Four spins coupled to three boson modes

X and Z are Pauli matrices, a string is a product of them, and a₁, a₂ and a₃ annihilate bosons. Enclose the lowest eigenvalue E₀ of
  (a) H = −4X₁ − 2X₂ − 4X₃ − 2X₄ + a₁†a₁ + (a₁ + a₁†)(Z₁ + 2Z₂ + 2Z₃) + 2a₂†a₂ + (a₂ + a₂†)(−Z₁ + Z₂ + 2Z₃ + 2Z₄) + a₃†a₃ + (a₃ + a₃†)(2Z₂ − Z₃ + Z₄)
  (b) H = −2X₁ − X₂ − 3X₃ − 4X₄ + a₁†a₁ + (a₁ + a₁†)(2Z₁ + 2Z₂ + Z₃) + 2a₂†a₂ + (a₂ + a₂†)(Z₁ + Z₂ + Z₃ + 2Z₄) + a₃†a₃ + (a₃ + a₃†)(Z₂ + 2Z₃ + 2Z₄)
  (c) H = −3X₁ − 2X₂ − 2X₃ − 3X₄ + 4a₁†a₁ + (a₁ + a₁†)(2Z₁ + Z₂ + Z₃) + 2a₂†a₂ + (a₂ + a₂†)(Z₁ − Z₂ + Z₃ + 2Z₄) + a₃†a₃ + (a₃ + a₃†)(Z₂ − Z₃ − Z₄)

Bounds are rounded outwards (lower ones down, upper ones up). Percentages come from the rounded numbers as printed.

(a) A mode of frequency ω that couples to a spin operator Q has ωa†a + (a + a†)Q = ω(a + Q/ω)†(a + Q/ω) − Q²/ω. The first term is nonnegative, and is dropped. Here Q²/ω is
  (Z₁ + 2Z₂ + 2Z₃)²/1 = 9 + 4Z₁Z₂ + 4Z₁Z₃ + 8Z₂Z₃, for a₁
  (−Z₁ + Z₂ + 2Z₃ + 2Z₄)²/2 = 5 − Z₁Z₂ − 2Z₁Z₃ − 2Z₁Z₄ + 2Z₂Z₃ + 2Z₂Z₄ + 4Z₃Z₄, for a₂
  (2Z₂ − Z₃ + Z₄)²/1 = 6 − 4Z₂Z₃ + 4Z₂Z₄ − 2Z₃Z₄, for a₃
so H ≥ −20 + K, with K = −4X₁ − 2X₂ − 4X₃ − 2X₄ − 3Z₁Z₂ − 2Z₁Z₃ − 6Z₂Z₃ + 2Z₁Z₄ − 6Z₂Z₄ − 2Z₃Z₄. On any set of mutually anticommuting strings P, Σ⟨P⟩² ≤ 1, because the operator Σ⟨P⟩P has the mean Σ⟨P⟩² and squares to that same number. These inequalities can be added with weights. The weighted sets
  3 × {X₁, Z₁Z₂}
  2 × {X₁, Z₁Z₃}
  1 × {X₂, Z₂Z₃}
  5 × {X₃, Z₂Z₃}
  2 × {X₁, Z₁Z₄}
  3 × {X₂, Z₂Z₄}
  3 × {X₄, Z₂Z₄}
  2 × {X₃, Z₃Z₄}
add up to 7⟨X₁⟩² + 4⟨X₂⟩² + 7⟨X₃⟩² + 3⟨X₄⟩² + 3⟨Z₁Z₂⟩² + 2⟨Z₁Z₃⟩² + 6⟨Z₂Z₃⟩² + 2⟨Z₁Z₄⟩² + 6⟨Z₂Z₄⟩² + 2⟨Z₃Z₄⟩² ≤ 21. By Cauchy–Schwarz, with each squared coupling divided by its coefficient in that sum,
  ⟨K⟩² ≤ 21·(16/7 + 4/4 + 16/7 + 4/3 + 9/3 + 4/2 + 36/6 + 4/2 + 36/6 + 4/2) = 586,
so E₀ ≥ −20 − √586 ≥ −44.2075.

For an upper bound, give the spins (⟨Z⟩, ⟨X⟩) = (−0.8, 0.6), (−1, 0), (−0.96, 0.28), (−0.96, 0.28), so that ⟨Q⟩ is −4.72 for a₁, −4.04 for a₂ and −2 for a₃. A coherent state with a = −⟨Q⟩/ω adds −⟨Q⟩²/ω, and ⟨H⟩ = −4·0.6 − 4·0.28 − 2·0.28 − 22.2784 − 0.5·16.3216 − 4 = −38.5192.

Hence −44.2075 ≤ E₀ ≤ −38.5192, a gap of 15% of the trial energy's depth below the mean over all spin states with no bosons (at 0).

(b) Here Q²/ω is
  (2Z₁ + 2Z₂ + Z₃)²/1 = 9 + 8Z₁Z₂ + 4Z₁Z₃ + 4Z₂Z₃, for a₁
  (Z₁ + Z₂ + Z₃ + 2Z₄)²/2 = 7/2 + Z₁Z₂ + Z₁Z₃ + 2Z₁Z₄ + Z₂Z₃ + 2Z₂Z₄ + 2Z₃Z₄, for a₂
  (Z₂ + 2Z₃ + 2Z₄)²/1 = 9 + 4Z₂Z₃ + 4Z₂Z₄ + 8Z₃Z₄, for a₃
so H ≥ −43/2 + K, with K = −2X₁ − X₂ − 3X₃ − 4X₄ − 9Z₁Z₂ − 5Z₁Z₃ − 9Z₂Z₃ − 2Z₁Z₄ − 6Z₂Z₄ − 10Z₃Z₄. The weighted sets
  8 × {X₁, Z₁Z₂}
  1 × {X₂, Z₁Z₂}
  5 × {X₃, Z₁Z₃}
  3 × {X₂, Z₂Z₃}
  6 × {X₃, Z₂Z₃}
  2 × {X₄, Z₁Z₄}
  6 × {X₄, Z₂Z₄}
  2 × {X₃, Z₃Z₄}
  8 × {X₄, Z₃Z₄}
add up to 8⟨X₁⟩² + 4⟨X₂⟩² + 13⟨X₃⟩² + 16⟨X₄⟩² + 9⟨Z₁Z₂⟩² + 5⟨Z₁Z₃⟩² + 9⟨Z₂Z₃⟩² + 2⟨Z₁Z₄⟩² + 6⟨Z₂Z₄⟩² + 10⟨Z₃Z₄⟩² ≤ 41. By Cauchy–Schwarz,
  ⟨K⟩² ≤ 41·(4/8 + 1/4 + 9/13 + 16/16 + 81/9 + 25/5 + 81/9 + 4/2 + 36/6 + 100/10) = 92619/52,
so E₀ ≥ −63.7035.

For an upper bound, give the spins (⟨Z⟩, ⟨X⟩) = (−1, 0), (−1, 0), (−1, 0), (−1, 0), so that ⟨Q⟩ is −5 for a₁, −5 for a₂ and −5 for a₃. Then ⟨H⟩ = −25 − 0.5·25 − 25 = −62.5.

Hence −63.7035 ≤ E₀ ≤ −62.5, a gap of 1.9% of the trial energy's depth below the mean over all spin states with no bosons (at 0).

(c) Here Q²/ω is
  (2Z₁ + Z₂ + Z₃)²/4 = 3/2 + Z₁Z₂ + Z₁Z₃ + (1/2)Z₂Z₃, for a₁
  (Z₁ − Z₂ + Z₃ + 2Z₄)²/2 = 7/2 − Z₁Z₂ + Z₁Z₃ + 2Z₁Z₄ − Z₂Z₃ − 2Z₂Z₄ + 2Z₃Z₄, for a₂
  (Z₂ − Z₃ − Z₄)²/1 = 3 − 2Z₂Z₃ − 2Z₂Z₄ + 2Z₃Z₄, for a₃
so H ≥ −8 + K, with K = −3X₁ − 2X₂ − 2X₃ − 3X₄ − 2Z₁Z₃ + (5/2)Z₂Z₃ − 2Z₁Z₄ + 4Z₂Z₄ − 4Z₃Z₄. The weighted sets
  4 × {X₁, Z₁Z₃}
  5 × {X₂, Z₂Z₃}
  4 × {X₁, Z₁Z₄}
  1 × {X₂, Z₂Z₄}
  7 × {X₄, Z₂Z₄}
  6 × {X₃, Z₃Z₄}
  2 × {X₄, Z₃Z₄}
add up to 8⟨X₁⟩² + 6⟨X₂⟩² + 6⟨X₃⟩² + 9⟨X₄⟩² + 4⟨Z₁Z₃⟩² + 5⟨Z₂Z₃⟩² + 4⟨Z₁Z₄⟩² + 8⟨Z₂Z₄⟩² + 8⟨Z₃Z₄⟩² ≤ 29. By Cauchy–Schwarz,
  ⟨K⟩² ≤ 29·(9/8 + 4/6 + 4/6 + 9/9 + 4/4 + (25/4)/5 + 4/4 + 16/8 + 16/8) = 7453/24,
so E₀ ≥ −25.6222.

For an upper bound, give the spins (⟨Z⟩, ⟨X⟩) = (−0.96, 0.28), (0.96, 0.28), (−0.96, 0.28), (−0.96, 0.28), so that ⟨Q⟩ is −1.92 for a₁, −4.8 for a₂ and 2.88 for a₃. Then ⟨H⟩ = −3·0.28 − 2·0.28 − 2·0.28 − 3·0.28 − 0.25·3.6864 − 0.5·23.04 − 8.2944 = −23.536.

Hence −25.6222 ≤ E₀ ≤ −23.536, a gap of 8.9% of the trial energy's depth below the mean over all spin states with no bosons (at 0).